Freezing one spin at a time: a lower bound for an acyclic C₁₃H₁₅ anion in the Hubbard model

The neutral parent is C₁₃H₁₅, with the SMILES [CH2]C(=C)C(=C)C=C([CH2])C=C([CH2])C=C. Its 13 carbons, numbered in that order, have one π orbital each, and the 12 bonds are 1–2–3, 4–5, 6–7–8, 9–10–11, 12–13, 2–4, 4–6, 7–9 and 10–12. The Hamiltonian is H = −t Σ hᵢⱼ + U Σ nᵢ↑nᵢ↓, where hᵢⱼ = Σσ (c†ᵢσ cⱼσ + h.c.) hops along a bond. Here t = 1 and U = 3, so energies are in units of t.

We bound E₀, the lowest energy of this finite lattice model with 14 π electrons, from below using only 13×13 matrices.

Bounds are rounded outwards (lower ones down, upper ones up), unless marked “about”. Gaps and percentages come from the printed numbers.

The Hückel levels are ±2.171, ±1.927, ±1.499, ±0.920, ±0.693 and 0 (three times), so 14 free electrons leave an open shell, with four in the three orbitals at 0. Minimizing the one-body part and the interaction separately gives about −11.42. From above, the best determinant found, with Sᶻ = 1, gives −4.677 and a matrix-product state of bond dimension 200 gives E₀ ≤ −5.843, a correlation energy of 1.166.

Every multiplet has a state with seven electrons of each spin. Write H = H↑ + H↓, where H↑ has the up spins' one-body terms and half of the interaction. The down electrons don't move in H↑ (a Falicov–Kimball model), so its minimum is found by freezing them on seven atoms, raising those by 1.5, and filling the lowest seven levels. H↓ has the same minimum. There are 1,716 patterns, in 1,254 symmetry classes, and all were bounded in interval arithmetic in 0.1 s. These are the lowest eight and the highest two. A bond is cut if just one of its ends holds a frozen electron.

frozen on | equivalent patterns | bonds cut | moving electrons there | energy ≥
{1, 2, 3, 4, 7, 10, 13} | 1 | 9 | 1.97 | −3.5711
{1, 3, 4, 7, 10, 12, 13} | 1 | 10 | 2.02 | −3.5166
{1, 2, 3, 4, 7, 10, 12} | 1 | 8 | 2.04 | −3.4760
{2, 4, 5, 6, 7, 10, 13} | 1 | 8 | 1.99 | −3.4676
{2, 5, 6, 7, 8, 10, 13} | 1 | 10 | 2.02 | −3.4549
{1, 3, 4, 7, 10, 11, 12} | 1 | 10 | 2.01 | −3.4228
{1, 2, 3, 4, 7, 11, 12} | 1 | 8 | 2.00 | −3.4172
{2, 4, 5, 6, 8, 10, 13} | 1 | 8 | 2.03 | −3.4166
{1, 3, 8, 9, 11, 12, 13} | 1 | 7 | 2.09 | −2.4849
{1, 3, 5, 6, 8, 9, 11} | 1 | 9 | not unique | −2.3497

With {1, 2, 3, 4, 7, 10, 13} frozen, the filled levels are −1.485, −1.149, −0.723, −0.280, 0 (twice) and 0.066, and the next is 1.500. Before rounding, the filled levels add up to the table's first energy, so E₀ ≥ 2×(−3.5711) = −7.1422. That closes 77% of the distance from −11.42 to the upper bound and leaves 111% of the correlation energy.

Nothing yet makes the frozen and the moving electrons share one density, as the two spins do at Sᶻ = 0 in any multiplet. Adding Σ wᵢ(nᵢ↑ − nᵢ↓) to H↑ and subtracting it from H↓ leaves H unchanged, and keeps the halves mirror images. A moving electron now pays wᵢ and a frozen one −wᵢ. The table gives mean densities per spin and atom for the pattern above, each rounded on its own, and tuned values of w, with w₁ = 0.

equivalent atoms | frozen | moving | trial state | w
1, 3 | 1 | 0.21 | 0.50 | 0
2 | 1 | 0.51 | 0.50 | −0.17
4 | 1 | 0.29 | 0.53 | −0.16
5 | 0 | 0.87 | 0.53 | −0.02
6 | 0 | 0.82 | 0.56 | −0.05
7 | 1 | 0.29 | 0.55 | −0.18
8 | 0 | 0.88 | 0.53 | 0
9 | 0 | 0.82 | 0.62 | −0.04
10 | 1 | 0.28 | 0.56 | −0.17
11 | 0 | 0.87 | 0.58 | −0.01
12 | 0 | 0.77 | 0.51 | −0.15
13 | 1 | 0.17 | 0.52 | −0.09

lowest patterns now | bonds cut | filled levels' sum ≥ | Σw over the pattern | energy ≥
{2, 6, 8, 9, 10, 11, 13} | 9 | −3.8200 | −0.53 | −3.2900
{2, 6, 8, 9, 11, 12, 13} | 10 | −3.7997 | −0.51 | −3.2897
{1, 3, 4, 7, 9, 10, 13} | 10 | −3.9266 | −0.64 | −3.2866
{2, 4, 6, 8, 9, 11, 12} | 10 | −3.8648 | −0.58 | −3.2848
{2, 5, 6, 7, 9, 11, 12} | 10 | −3.9043 | −0.62 | −3.2843
{2, 4, 5, 6, 8, 9, 12} | 8 | −3.8741 | −0.59 | −3.2841

So E₀ ≥ 2×(−3.2900) = −6.5800, and the gap shrinks by 43%, to 63% of the correlation energy. For other U and electron numbers N the same steps give:

U | N | a lowest pattern at w = 0 | bonds cut | E₀ ≥ | with tuned w | E₀ ≤ (determinant)
−4 | 14 | {2, 5, 6, 8, 9, 11, 12} | 12 | −35.878 | −35.634 | −33.536
0.5 | 14 | {1, 2, 3, 4, 7, 10, 13} | 9 | −12.975 | −12.826 | −12.626
2 | 14 | {1, 2, 3, 4, 7, 10, 13} | 9 | −9.235 | −8.789 | −7.505
4 | 14 | {1, 2, 3, 4, 7, 10, 13} | 9 | −5.280 | −4.664 | −2.369
8 | 14 | {1, 2, 3, 4, 7, 10, 13} | 9 | 0.822 | 1.441 | 4.019
16 | 14 | {1, 2, 3, 4, 7, 10, 13} | 9 | 10.470 | 10.864 | 13.150
3 | 12 | {5, 6, 8, 9, 11, 12} | 9 | −10.143 | −9.580 | −7.677
3 | 16 | {2, 4, 6, 7, 9, 10, 12, 13} | 5 | −2.692 | −1.511 | 0.171